Quenched free energy of a disordered mixture of dimers and trimers on a chain

Rods of two and three sites cover part of an infinite chain without overlapping. A step adds a site, with weight u if a dimer starts there, v if a trimer does, or w if it is empty. Steps are independently of type A with w = 2, B with w = 3 or C with w = 6, with probabilities 1/2, 1/4 and 1/4, and u = 1 and v = 1 throughout. Bound γ = lim ⟨ln Z⟩/N = −βf per step.

Bounds are rounded outwards (lower ones down, upper ones up), and the gaps between them come from the printed numbers.

The state is how many further sites are already covered, 0, 1 or 2. From the old state (row) to the new (column), the transfer matrices are A = [2 1 1; 1 0 0; 0 1 0], B = [3 1 1; 1 0 0; 0 1 0] and C = [6 1 1; 1 0 0; 0 1 0].

By Jensen, averaging Z itself bounds γ from above: (1/2)A + (1/4)B + (1/4)C = [13 4 4; 4 0 0; 0 4 0]/4 has the characteristic polynomial 4λ³ − 13λ² − 4λ − 4 and top eigenvalue 3.6044, so γ ≤ 1.2822. Multiplying each type's matrix by some c > 0 only adds ⟨ln c⟩ to γ, but can improve this annealed bound (Morita). Annealing shifts the types' frequencies to 0.345, 0.235 and 0.420, and c = (7, 5, 3) counters that. It gives [61 22 22; 22 0 0; 0 22 0]/4, with eigenvalue 17.5188, and subtracting (1/2) ln 7 + (1/4) ln 5 + (1/4) ln 3 leaves γ ≤ 1.2134. Such weights on runs of 2 and 3 steps give 1.2129782 and 1.2129779. From below, ln Z is convex in the entries' logarithms, so each entry may be replaced by its geometric mean: [2.913 1 1; 1 0 0; 0 1 0] has eigenvalue 3.3068, and γ ≥ 1.1959.

End the product of matrices with the column e = (3, 1, 1), which doesn't change γ. A step M after the k steps W multiplies Z by a weighted mean of the ratios of WMe's components to We's, whatever came earlier. So the mean logarithms of the least and greatest ratio bound γ.
k = 0: Ae = (8, 3, 1): 1 to 3; Be = (11, 3, 1): 1 to 11/3; Ce = (20, 3, 1): 1 to 20/3. So ln 1 ≤ γ ≤ (1/2) ln 3 + (1/4) ln(11/3) + (1/4) ln(20/3), or 0.000 ≤ γ ≤ 1.349.
k = 1: AAe = (20, 8, 3): 5/2 to 3; ABe = (26, 11, 3): 3 to 11/3; ACe = (44, 20, 3): 3 to 20/3; BAe = (28, 8, 3): 28/11 to 3; BBe = (37, 11, 3): 3 to 11/3; BCe = (64, 20, 3): 3 to 20/3; CAe = (52, 8, 3): 13/5 to 3; CBe = (70, 11, 3): 3 to 11/3; CCe = (124, 20, 3): 3 to 20/3. So 1.014 ≤ γ ≤ 1.349.
k = 2: AAAe = (51, 20, 8): 5/2 to 8/3; AABe = (66, 26, 11): 13/4 to 11/3; AACe = (111, 44, 20): 11/2 to 20/3; ABAe = (67, 28, 8): 28/11 to 8/3; ABBe = (88, 37, 11): 37/11 to 11/3; ABCe = (151, 64, 20): 151/26 to 20/3; ACAe = (115, 52, 8): 13/5 to 8/3; ACBe = (154, 70, 11): 7/2 to 11/3; ACCe = (271, 124, 20): 271/44 to 20/3; BAAe = (71, 20, 8): 5/2 to 8/3; BABe = (92, 26, 11): 13/4 to 11/3; BACe = (155, 44, 20): 11/2 to 20/3; BBAe = (95, 28, 8): 28/11 to 8/3; BBBe = (125, 37, 11): 37/11 to 11/3; BBCe = (215, 64, 20): 215/37 to 20/3; BCAe = (167, 52, 8): 13/5 to 8/3; BCBe = (224, 70, 11): 7/2 to 11/3; BCCe = (395, 124, 20): 395/64 to 20/3; CAAe = (131, 20, 8): 5/2 to 8/3; CABe = (170, 26, 11): 13/4 to 11/3; CACe = (287, 44, 20): 11/2 to 20/3; CBAe = (179, 28, 8): 28/11 to 8/3; CBBe = (236, 37, 11): 37/11 to 11/3; CBCe = (407, 64, 20): 407/70 to 20/3; CCAe = (323, 52, 8): 13/5 to 8/3; CCBe = (434, 70, 11): 7/2 to 11/3; CCCe = (767, 124, 20): 767/124 to 20/3. So 1.203 ≤ γ ≤ 1.290.

Gaps are relative to the plain annealed bound's excess over the last row's midpoint, 0.0692.
k | sequences | γ ≥ | γ ≤ | gap | time
2 | 27 | 1.203 | 1.290 | 126% | <0.01 s
3 | 81 | 1.203 | 1.214 | 16% | <0.01 s
4 | 243 | 1.2114 | 1.2136 | 3.2% | <0.01 s
5 | 729 | 1.21293 | 1.21347 | 0.78% | <0.01 s
6 | 2,187 | 1.212934 | 1.212990 | 0.081% | 0.01 s
7 | 6,561 | 1.212964 | 1.212981 | 0.025% | 0.04 s
8 | 19,683 | 1.2129773 | 1.2129804 | 0.0045% | 0.1 s
10 | 177,147 | 1.21297749 | 1.21297761 | 0.00017% | 1 s

The periodic chain ABCA = [99 52 45; 42 22 19; 13 7 6] grows at 1.2110 per step, below γ. Long pure stretches, with eigenvalues 2.5468, 3.3830 and 6.1877, give 1.2278, above γ.